Quantum Max Cut on a polyhedron of 4 triangles and 6 quadrilaterals, with weights

On 10 qubits, hᵢⱼ = (1 − SWAPᵢⱼ)/2 projects on a singlet. Bound the top eigenvalue λ of Σ w hᵢⱼ over the 18 edges:
w = 3 on 4–5, 7–8, 9–10
w = 2 on 1–2, 1–3, 1–8, 2–3, 2–10, 3–4, 4–7, 4–8, 4–10, 5–6, 5–10, 6–7, 6–9, 8–9, 8–10

Bounds are rounded outwards (lower ones down, upper ones up). Percentages come from the printed bounds, and the share of λ that the matching achieves is rounded down.

Any state's score bounds λ from below. A maximum cut, {1,3,5,7,9,10} | {2,4,6,8}, misses 1–3, 4–8, 5–10, 9–10, and scores 30/2 as a product state. Singlets on the matching 1–8, 2–3, 4–5, 6–7, 9–10 leave 1/4 on the other edges, and score 12 + 27/4 = 18.75.

From above, a star of d edges has Σh ≤ (d+1)/2, so the positive parts of 2⟨h⟩ − 1 form a fractional matching. Its dual, yᵢ + yⱼ ≥ w with y = 2 on {5,7,9} and 1 on {1,2,3,4,8,10} (0 elsewhere), gives λ ≤ (39 + 12)/2 = 25.5.

Squares of Hermitian operators are nonnegative, and expand by h² = h and {hᵢⱼ, hᵢₖ} = (hᵢⱼ + hᵢₖ − hⱼₖ)/2. Images are under the 3 symmetries generated by (1 2 3)(4 8 10)(5 7 9).
  (2 − (h₅,₆ + h₆,₇ + h₆,₉))² = 4 − 2(h₅,₆ + h₆,₇ + h₆,₉) − 0.5(h₅,₇ + h₅,₉ + h₇,₉), weight 105
  (5 − 3(h₁,₈ + h₇,₈) − (h₄,₈ + h₈,₉))² = 25 − 13.5(h₁,₈ + h₇,₈) − 5.5(h₄,₈ + h₈,₉) − 1.5(h₁,₄ + h₁,₉ + h₄,₇ + h₇,₉) − 4.5h₁,₇ − 0.5h₄,₉, weight 8, 3 images
  (10 − 6(h₁,₈ + h₇,₈) − 2(h₄,₈ + h₈,₉) − h₈,₁₀)² = 100 − 51(h₁,₈ + h₇,₈) − 21(h₄,₈ + h₈,₉) − 11h₈,₁₀ − 6(h₁,₄ + h₁,₉ + h₄,₇ + h₇,₉) − 18h₁,₇ − 3(h₁,₁₀ + h₇,₁₀) − 2h₄,₉ − (h₄,₁₀ + h₉,₁₀), weight 2, 3 images
  (3 − 2(h₁,₂ + h₁,₃ + h₂,₃))² = 9 − 6(h₁,₂ + h₁,₃ + h₂,₃), weight 35
  (3 − 2(h₄,₅ + h₄,₁₀ + h₅,₁₀))² = 9 − 6(h₄,₅ + h₄,₁₀ + h₅,₁₀), weight 17, 3 images
The weighted sum is ≥ 0, with constant 105×4 + 3×8×25 + 3×2×100 + 35×9 + 3×17×9 = 2394. Dropping non-edges, each coefficient of −h should reach 105w:
  1–2, 1–3, 2–3: 35×6 = 210
  1–8, 2–10, 3–4: 8×13.5 + 2×51 = 210
  4–5, 7–8, 9–10: 8×13.5 + 2×1 + 2×51 + 17×6 = 314, short by 1 each
  4–7, 5–10, 8–9: 8×1.5 + 8×5.5 + 2×6 + 2×21 + 17×6 = 212
  4–8, 4–10, 8–10: 8×5.5 + 2×21 + 2×1 + 2×11 + 17×6 = 212
  5–6, 6–7, 6–9: 105×2 = 210
Since h ≤ 1, λ ≤ (2394 + 3)/105 < 22.8286.

Diagonalization certifies 20.57510 ≤ λ ≤ 20.57511. Measured from the lower end, the stars are 24% off and these squares 11%. At level k of a hierarchy, a semidefinite program finds the best sum of squares of degree-k polynomials in Paulis or swaps:
  Pauli level 1 (15 moments): λ ≤ 27.9692, 36% off
  swap level 1 (225 moments): λ ≤ 21.4250, 4.1% off
  Pauli level 2 (225 moments, 0.2 s): λ ≤ 20.9699, 1.9% off
  swap level 1 plus products of two edges (994 moments, 2 s): λ ≤ 20.57511, <0.001% off

Uncertified ⟨h⟩ at swap level 1 (in brackets, one of several top eigenstates, symmetrized), for one edge of each symmetry class: 0.50 (0.49) on 1–2, 0.68 (0.61) on 1–8, 0.68 (0.72) on 4–5, 0.46 (0.43) on 4–7, 0.28 (0.24) on 4–8, 0.64 (0.60) on 5–6. The relaxation puts 7.570 on the 21 pairs within {4…10}, where a total spin ≥ 1/2 allows (7 − 1)(7 + 3)/8 = 7.5. That constraint alone gives 21.4048, closing 2% of the gap.

Total spin 5 scores 0. For each lower total spin S, the top eigenvalue, and its bound from swap level 1 with ⟨hS²⟩ = S(S+1)⟨h⟩ imposed:
  S = 4, irrep [9,1], dimension 10 − 1 = 9: x/2 ≈ 7.270, where x³ − 28x² + 240x − 644 = 0; bound 7.442
  S = 3, irrep [8,2], dimension 45 − 10 = 35: 12.858; bound 13.380
  S = 2, irrep [7,3], dimension 120 − 45 = 75: 16.882; bound 17.757
  S = 1, irrep [6,4], dimension 210 − 120 = 90: 19.960; bound 20.555
  S = 0, irrep [5,5], dimension 252 − 210 = 42: 20.575; bound 21.166
Only S = 0 has a bound reaching λ.

By the printed squares alone, the matching achieves 18.75/22.8286 ≥ 82.1% of λ.